Free energy of the spin-½ Heisenberg antiferromagnet in a field on the triangular lattice at T = 4

The infinite triangular lattice has a site at each integer (x,y). Bonds join sites that differ by (1,0), (0,1) or (1,−1). Each site has Pauli matrices σ = (X, Y, Z), and H is the sum of σᵢ·σⱼ over bonds and −2 Zᵢ over sites. Bound f = −T ln tr e^(−H/T) per site.

Bounds are rounded outwards (lower ones down, upper ones up). Gaps and their scale Δ come from the printed numbers, and Δ is rounded up.

Cover the lattice with copies of a tile of N sites. The product of their Gibbs states gives Nf ≤ −T ln tr e^(−H_tile/T) + ⟨cut bonds⟩ (Gibbs–Bogoliubov). For a lower bound, put bonds related by H's symmetries in one class, and divide each coupling in the tile by the share of its class that the tiles keep. H is then the mean of that tiling's symmetric images, and as f is concave in H, Nf is at least the scaled tile's free energy.

The tile 1 = (0,−1), 2 = (0,0), repeated by (1,0) and (0,2), has these levels, with Sᶻ = ΣZᵢ/2.
total spin 0: −3
total spin 1: 1
These are without the field, which adds −4 Sᶻ.
The trace is 2e^(3/4) + e^(−1/4) + e^(−5/4) ≈ 5.2993, and the cut bonds add 0.5966, so f ≤ −3.0368. Scaling 1–2 by 6 makes the trace e^(9/2) + e^(−1/2) + e^(−3/2) + e^(−5/2) ≈ 90.93, so f ≥ −9.0202.

The tile 1 = (0,0), 2 = (1,0), 3 = (0,1), repeated by (3,0) and (1,1), has these levels.
total spin 1/2: −3 (×2)
total spin 3/2: 3
These are without the field, which adds −4 Sᶻ.
The trace is 2e^(5/4) + e^(3/4) + 2e^(1/4) + e^(−1/4) + e^(−5/4) + e^(−9/4) ≈ 12.836, and the cut bonds add 0.4842, so f ≤ −3.2416. Scaling 1–2, 1–3, 2–3 by 3 makes the trace 2e^(11/4) + 2e^(7/4) + e^(−3/4) + e^(−7/4) + e^(−11/4) + e^(−15/4) ≈ 43.53, so f ≥ −5.0313.

The tile 1 = (0,−1), 2 = (1,−1), 3 = (−1,0), 4 = (0,0), repeated by (2,0) and (0,2), has these levels.
total spin 0: −7, −3
total spin 1: −3 (×2), 1
total spin 2: 5
These are without the field, which adds −4 Sᶻ.
The trace is 3e^(7/4) + 5e^(3/4) + 4e^(−1/4) + 2e^(−5/4) + e^(−9/4) + e^(−13/4) ≈ 31.681, and the cut bonds add 0.5047, so f ≤ −3.3295. Scaling 1–2, 1–3, 1–4, 2–4, 3–4 by 12/5 makes the trace e^(21/5) + 2e^(14/5) + 3e^(9/5) + 2e^(4/5) + e^(2/5) + … ≈ 124.996, so f ≥ −4.8283.

The tile 1 = (−1,0), 2 = (0,0), 3 = (1,0), 4 = (−1,1), 5 = (0,1), repeated by (5,0) and (2,1), has these levels.
total spin 1/2: −5 − 2√2, −3 − 2√3, −5, −5 + 2√2, −3 + 2√3
total spin 3/2: −3, 1 − 2√2, 1, 1 + 2√2
total spin 5/2: 7
These are without the field, which adds −4 Sᶻ.
The trace is e^(2.46) + e^(9/4) + e^(2.12) + e^(1.96) + e^(7/4) + … ≈ 78.238, and the cut bonds add 0.5841, so f ≤ −3.3709. Scaling 1–2, 2–3, 1–4, 2–4, 2–5, 3–5, 4–5 by 15/7 makes the trace e^(4.69) + e^(3.96) + e^(3.69) + e^(3.18) + e^(3.11) + … ≈ 321.93, so f ≥ −4.6195.

These are the bounds from the most compact tiles found, with times that leave out that search.
N | bonds kept | f ≥ | f ≤ | time
2 | 1 of 6 | −9.0202 | −3.0368 | 0.02 s
3 | 3 of 9 | −5.0313 | −3.2416 | 0.02 s
4 | 5 of 12 | −4.8283 | −3.3295 | 0.02 s
5 | 7 of 15 | −4.6195 | −3.3709 | 0.03 s
6 | 9 of 18 | −4.5221 | −3.4050 | 0.04 s
7 | 12 of 21 | −4.3493 | −3.4607 | 0.05 s
8 | 14 of 24 | −4.3150 | −3.4705 | 0.08 s
9 | 16 of 27 | −4.2924 | −3.4774 | 0.1 s
10 | 19 of 30 | −4.2182 | −3.5137 | 0.3 s
11 | 21 of 33 | −4.2104 | −3.5151 | 1 s
12 | 24 of 36 | −4.1579 | −3.5412 | 4 s

Now order the sites by y, then x. Give each a shield, a few earlier sites, and let h be its bonds to earlier sites plus its field. By strong subadditivity, f is at least the mean over sites of ⟨h⟩ − T[S(site and shield) − S(shield)]. Each term alone is at least −T ln λmax(R), where R is e^(−h/T) traced over the site.
(0,0) has the earlier neighbours (−1,0), (1,−1), (0,−1), and R has eigenvalues 2.206 (×2), 2.575, 2.788 (×2), 3.186, 3.847, 4.560. Its shield then grows by (2,−1), (3,−1), (−2,0).
So −4 ln(4.560) gives f ≥ −6.07. The Markov entropy decomposition instead minimizes that mean over density matrices that agree wherever their images under H's symmetries overlap, with shields grown to k sites. Its gap to the best tiling's f ≤ −3.5412 is given relative to Δ = 1.07, the most that the best lower bound lets f lie below −T ln 2.
k | unknown averages | f ≥ | gap/Δ | time
3 | 17 | −3.9692 | 40% | 0.1 s
4 | 109 | −3.8541 | 29% | 0.5 s
5 | 475 | −3.8429 | 28% | 3 s
6 | 1615 | −3.8339 | 27% | 29 s

These are some uncertified averages in the density matrices that attain those bounds, with a dash where none of them holds the sites.
average | k = 3 | k = 4 | k = 6
⟨XX⟩ on (0,0), (1,0) | −0.193 | −0.176 | −0.171
⟨ZZ⟩ on (0,0), (1,0) | −0.166 | −0.149 | −0.142
⟨Z⟩ on (0,0) | 0.158 | 0.162 | 0.161
⟨ZZ⟩ on (0,0), (2,−1) | 0.343 | 0.145 | 0.083
⟨ZZ⟩ on (−1,0), (2,−1) | – | −0.191 | 6×10⁻⁵
⟨ZZ⟩ on (0,−1), (2,−1) | – | −0.110 | 0.041

With translations as the only lattice symmetry, k = 4 gives −3.8584. For comparison, the high-temperature series −T ln 2 − (13/2)T⁻¹ + 15T⁻² − (407/12)T⁻³ is no bound. It is set beside the bounds on f here.
T | k = 4 ≥ | tiles ≤ | series
16 | −11.448 | −11.358 | −11.446
8 | −6.189 | −6.018 | −6.190
4 | −3.855 | −3.541 | −3.990
2 | −3.030 | −2.513 | −5.126
1 | −2.878 | −2.162 | −26.110